Landau levels with both Rashba and Dresselhaus coupling

An electron in the continuum plane has H = ½π² + 0.4(σ_xπ_y − σ_yπ_x) + 0.3(σ_xπ_x − σ_yπ_y) + 0.25σ_z, with π = p + 0.25(−y, x) for a field B = 0.5, Pauli matrices σ and ħ = m = e = 1. With n the Landau index, the parity (−1)ⁿσ_z is conserved. Enclose E, the lowest Landau level of parity +1.

Bounds, including intermediate ones, are rounded outwards (lower ones down, upper ones up). Relative gaps come from the printed numbers.

The state (n, σ_z) has energy ½(n + ½) + 0.25σ_z. The Rashba term joins (n, ↑) to (n + 1, ↓), with the squared element 2·0.5·0.4²(n + 1) = 0.16(n + 1). The Dresselhaus term joins (n, ↓) to (n + 1, ↑), with 0.09(n + 1). The sector is a chain with energies aᵢ and bonds bᵢ from i to i + 1:
i | n, spin | aᵢ | bᵢ²
0 | 0, ↑ | 0.5 | 0.16
1 | 1, ↓ | 0.5 | 0.18
2 | 2, ↑ | 1.5 | 0.48
3 | 3, ↓ | 1.5 | 0.36
4 | 4, ↑ | 2.5 | 0.8
5 | 5, ↓ | 2.5 | 0.54
6 | 6, ↑ | 3.5 | 1.12
7 | 7, ↓ | 3.5 | 0.72
8 | 8, ↑ | 4.5 | 1.44
9 | 9, ↓ | 4.5 | 0.9

Completing the square on the lowering operator leaves 0.25 + 0.25 − 0.32 = 0.18 for ↑ and 0.25 − 0.25 − 0.18 = −0.18 for ↓, so H ≥ −0.18.

Cutting the chain gives upper bounds. For lower bounds, Cauchy–Schwarz trades each bond b of the tail for shifts −w and −b²/w of its two sites. If the tail then stays above ε, there are at most as many levels below ε as negative pivots dᵢ = aᵢ − ε − bᵢ²/dᵢ₊₁.

Keep 4 sites, with w alternating between 0.18 and 0.35 from b₃ on. Site 4 becomes 2.5 − 0.35 − 0.36/0.18 ≥ 0.1500, and site 5 becomes 2.5 − 0.18 − 0.8/0.35 ≥ 0.0342. Every two sites these rise by 0 and 0.086. At ε = 0.0117:
  d₃ = 1.4883 − 0.18 ≈ 1.3083
  d₂ = 1.4883 − 0.48/1.3083 ≈ 1.1214
  d₁ = 0.4883 − 0.18/1.1214 ≈ 0.32779
  d₀ = 0.4883 − 0.16/0.32779 ≈ 0.00018
With no negative pivots, E ≥ 0.0117. The plain cut at ε = 0.0151 has
  d₃ = 1.4849
  d₂ = 1.4849 − 0.48/1.4849 ≈ 1.1616459
  d₁ = 0.4849 − 0.18/1.1616459 ≈ 0.3299474
  d₀ = 0.4849 − 0.16/0.3299474 ≈ −0.000026
With one negative pivot, E ≤ 0.0151.

Keep 8 sites, with w alternating between 0.18 and 0.34 from b₇ on. Site 8 becomes 4.5 − 0.34 − 0.72/0.18 ≥ 0.16000000, and site 9 becomes 4.5 − 0.18 − 1.44/0.34 ≥ 0.08470588. Every two sites these rise by 0 and 0.059. At ε = 0.01202152:
  d₇ = 3.48797848 − 0.18 ≈ 3.30798
  d₆ = 3.48797848 − 1.12/3.30798 ≈ 3.149403
  d₅ = 2.48797848 − 0.54/3.149403 ≈ 2.3165174
  d₄ = 2.48797848 − 0.8/2.3165174 ≈ 2.14263249
  d₃ = 1.48797848 − 0.36/2.14263249 ≈ 1.319960865
  d₂ = 1.48797848 − 0.48/1.319960865 ≈ 1.124331335
  d₁ = 0.48797848 − 0.18/1.124331335 ≈ 0.3278833244
  d₀ = 0.48797848 − 0.16/0.3278833244 ≈ 0.000000019
With no negative pivots, E ≥ 0.01202152. The plain cut at ε = 0.01202177 has
  d₇ = 3.48797823
  d₆ = 3.48797823 − 1.12/3.4879782 ≈ 3.16687531
  d₅ = 2.48797823 − 0.54/3.16687531 ≈ 2.317463149
  d₄ = 2.48797823 − 0.8/2.317463149 ≈ 2.1427731723
  d₃ = 1.48797823 − 0.36/2.1427731723 ≈ 1.3199716465
  d₂ = 1.48797823 − 0.48/1.3199716465 ≈ 1.1243340553
  d₁ = 0.48797823 − 0.18/1.1243340553 ≈ 0.3278834618
  d₀ = 0.48797823 − 0.16/0.3278834618 ≈ −0.000000026
With one negative pivot, E ≤ 0.01202177.

In exact arithmetic, with gaps relative to the cyclotron energy 0.5:
sites | first w | lower | upper | relative gap | seconds
1 | 0.5 | −0.01 | 0.51 | 1.0 | 0.03
2 | 0.18 | −0.01 | 0.11 | 0.24 | 0.03
3 | 0.37 | 0.011 | 0.034 | 0.046 | 0.03
4 | 0.18 | 0.0117 | 0.0151 | 0.0068 | 0.03
5 | 0.35 | 0.01201 | 0.01251 | 0.0010 | 0.04
6 | 0.18 | 0.012019 | 0.012061 | 8.4e-5 | 0.04
8 | 0.18 | 0.01202152 | 0.01202177 | 5.0e-7 | 0.04
10 | 0.18 | 0.01202153607 | 0.01202153684 | 1.5e-9 | 0.04

The eigenstate's weights on sites 0 to 7 are about 0.36181, 0.53847, 0.07667, 0.02112, 0.00166, 2.5e-4, 1.3e-5 and 1.4e-6 (uncertified). They give ⟨σ_z⟩ ≈ −0.120.

The first three levels of each parity:
parity | level | lower | upper
+1 | 1 | 0.01202 | 0.01203
+1 | 2 | 0.61003 | 0.61004
+1 | 3 | 0.94298 | 0.94299
−1 | 1 | −0.11495 | −0.11494
−1 | 2 | 0.38780 | 0.38781
−1 | 3 | 1.03898 | 1.03899
The ground level has parity −1, and the first gap lies between 0.12696 and 0.12698, against 0.5 without spin–orbit coupling.